Band minimum with Rashba spin–orbit coupling and a Zeeman term, in a hexagonal lattice with plane group p3m1

A spin-½ particle in the infinite plane has H = p² + 1.5 p₁σy − 1.5 p₂σx + 0.8 σz + V, where p₁ and p₂ are the components of −i∇ along ∇x and across it (on the side of ∇y), and

V = 0.6 C₁ + 0.5 C₂
C₁ = cos(2x − y) + cos(x − 2y) + cos(x + y)
C₂ = sin(3x − 2y) − sin(3x − y) + sin(2x − 3y) − sin(2x + y) − sin(x − 3y) + sin(x + 2y)

The coordinates are the phases bᵢ·r of the cell's reciprocal basis, so ∇² = ∂x² + ∂x∂y + ∂y², with energies in units of ħ²b₁²/2m. Reciprocal vectors G = (h, j) have integer entries, and |G|² = h² + hj + j². Bound its least energy E₁ over all Bloch vectors.

Bounds are rounded outwards (lower ones down, upper ones up), and squared distances are rounded up. Percentages come from the printed numbers.

Term by term V ≥ −(0.6×3 + 0.5×6) = −4.8, and subdividing the cell proves V ≥ v = −1.83. First bound E₀, the least energy of p² + V, whose eigenfunction is positive and so fully symmetric.

function | t = p² | mean square
f₁ = 1 | 0 | 1
f₂ = sin x − sin y − sin(x − y) | 1 | 3/2
f₃ = cos(2x − y) + cos(x − 2y) + cos(x + y) | 3 | 3/2
f₄ = sin 2x − sin 2y − sin(2x − 2y) | 4 | 3/2
f₅ = sin(3x − 2y) − sin(3x − y) + sin(2x − 3y) − sin(2x + y) − sin(x − 3y) + sin(x + 2y) | 7 | 3
f₆ = cos 3x + cos 3y + cos(3x − 3y) | 9 | 3/2
f₇ = cos(4x − 2y) + cos(2x − 4y) + cos(2x + 2y) | 12 | 3/2
f₈ = sin(4x − 3y) − sin(4x − y) + sin(3x − 4y) − sin(3x + y) − sin(x − 4y) + sin(x + 3y) | 13 | 3
f₉ = sin 4x − sin 4y − sin(4x − 4y) | 16 | 3/2
f₁₀ = sin(5x − 3y) − sin(5x − 2y) + sin(3x − 5y) − sin(3x + 2y) − sin(2x − 5y) + sin(2x + 3y) | 19 | 3

C₁f₁ = f₃
C₂f₁ = f₅
Vf₁ = 0.6 f₃ + 0.5 f₅
C₁f₃ = (3/2) f₁ + f₃ + f₆ + (1/2) f₇
C₂f₃ = −f₂ + f₄ + (1/2) f₅ − (1/2) f₈ − f₉ + (1/2) f₁₀
Vf₃ = 0.9 f₁ − 0.5 f₂ + 0.6 f₃ + 0.5 f₄ + 0.25 f₅ + 0.6 f₆ + 0.3 f₇ − 0.25 f₈ − 0.5 f₉ + 0.25 f₁₀

Orthogonal to f₁ and f₃, p² + V ≥ t + v ≥ 1 − 1.83 = −0.83. So E = −0.898 is a lower bound if the Schur complement of p² + V − E on f₁ and f₃ is nonnegative. Each other function lowers that by at most the product of its couplings over t + v − E, which leaves [[a, b], [b, c]], with
a = 0.898 − 0.75/6.068 ≥ 0.7744
c = 6.747 − 0.375/0.068 − 0.375/3.068 − 0.1875/6.068 − 0.54/8.068 − 0.135/11.068 − 0.1875/12.068 − 0.375/15.068 − 0.1875/18.068 ≥ 0.9492
|b| = |0.9 − 0.375/6.068| ≤ 0.8383
As a > 0 and ac ≥ b², E₀ ≥ −0.898. From above, f₁ + u f₃ has energy (1.8 u + 5.4 u²)/(1 + 1.5 u²), and u = −0.16 gives E₀ ≤ −0.144. More functions give −0.2428 ≤ E₀ ≤ −0.2427.

Without V the least energy is min [p² − √(2.25 p² + 0.64)] = −3049/3600, so E₁ ≥ −2.677. Multiplying the minimizing spinor plane wave by that eigenfunction gives E₁ ≤ E₀ − 3049/3600 ≤ −1.089. Completing squares, H = (p₁ + 0.75σy)² + (p₂ − 0.75σx)² − 1.125 + 0.8σz + V. A gauge field, even a matrix one, can't bring the kinetic energy below that of the spinor's modulus, so this diamagnetic inequality gives E₁ ≥ E₀ − 1.125 − 0.8 ≥ −2.168. Or give a share s of p² to the spin terms and the rest to V, and add the two parts' least energies. These rows include the best of s = 0.1, 0.2, …, 0.9:

s | spin part ≥ | lattice part ≥ | E₁ ≥
0.5 | −1.268 | −0.419 | −1.687
0.7 | −1.003 | −0.584 | −1.587
0.9 | −0.881 | −0.983 | −1.864

V's symmetries, with the spin turned to match and time reversed for each reflection, leave 1/6 of the zone, a triangle with corners Γ = (0, 0), K′ = (2/3, −1/3) and K = (1/3, 1/3). Keep 218 spinor waves, and use H ≥ p² − 1.5 |p| − 2.63 on the rest, with |p| ≥ |G| − max |k|, in a Schur complement at energy 0.4, to get a lower matrix. Cut the domain into cells, and let μ be the lower matrix's least eigenvalue at k, which is at most the lowest band there. For any point c, μ − |k − c|² is concave in k, so its least value at the corners bounds the whole cell. With rounded entries, eight triangles give E₁ ≥ −1.226:

corners | μ there | c | squared distance to c | least difference
Γ, (1/3, −1/6), (1/6, 1/6) | −1.195, −1.200, −1.193 | (0.18, −0.01) | 0.031, 0.025, 0.030 | −1.226
(1/6, 1/6), (1/3, −1/6), (1/3, 1/12) | −1.193, −1.200, −1.196 | (0.26, −0.01) | 0.024, 0.019, 0.021 | −1.219
(1/6, 1/6), (1/3, 1/12), K | −1.193, −1.196, −1.193 | (0.26, 0.24) | 0.021, 0.019, 0.021 | −1.215
(1/3, −1/6), (1/2, −1/4), (1/2, 0) | −1.200, −1.207, −1.200 | (0.44, −0.11) | 0.021, 0.015, 0.023 | −1.223
(1/3, −1/6), (1/2, 0), (1/3, 1/12) | −1.200, −1.200, −1.196 | (0.42, −0.08) | 0.023, 0.020, 0.021 | −1.223
(1/3, 1/12), (1/2, 0), K | −1.196, −1.200, −1.193 | (0.42, 0.15) | 0.018, 0.017, 0.026 | −1.219
(1/2, −1/4), (7/12, −1/6), (1/2, 0) | −1.207, −1.207, −1.200 | (0.5, −0.14) | 0.013, 0.006, 0.020 | −1.220
(1/2, −1/4), K′, (7/12, −1/6) | −1.207, −1.210, −1.207 | (0.6, −0.26) | 0.010, 0.005, 0.008 | −1.217

Ritz's value at K′ gives E₁ ≤ −1.209283. The slack is the distance to the best upper bound, as a share of E₀ − E₁ ≈ 0.967. Now bisect the worst cell repeatedly, each half keeping its parent's bound if that is better. Here the corner values and distances aren't rounded.

method | E₁ ≥ | slack | time
diamagnetic | −2.168 | 99% | –
sharing, s = 0.7 | −1.587 | 39% | –
one triangle | −1.311 | 11% | 78 ms
eight triangles | −1.224 | 1.5% | 0.7 s
30 triangles | −1.20989 | 0.063% | 1.9 s
120 triangles | −1.209370 | 0.0090% | 7.5 s

So −1.209370 ≤ E₁ ≤ −1.209283. At Γ the band is at least −1.195, so the minimum isn't there. The spin terms gain between 1.14 and 1.15 times what they do without V. At other couplings:

spin–orbit terms times | E₀ − E₁ | without V | a near-best k
0.5 | [0.820, 0.821] | 0.800 | (0, 0)
1 | [0.966, 0.967] | 0.847 | (0.67, −0.33)
1.5 | [1.691, 1.693] | 1.392 | (0.67, −0.33)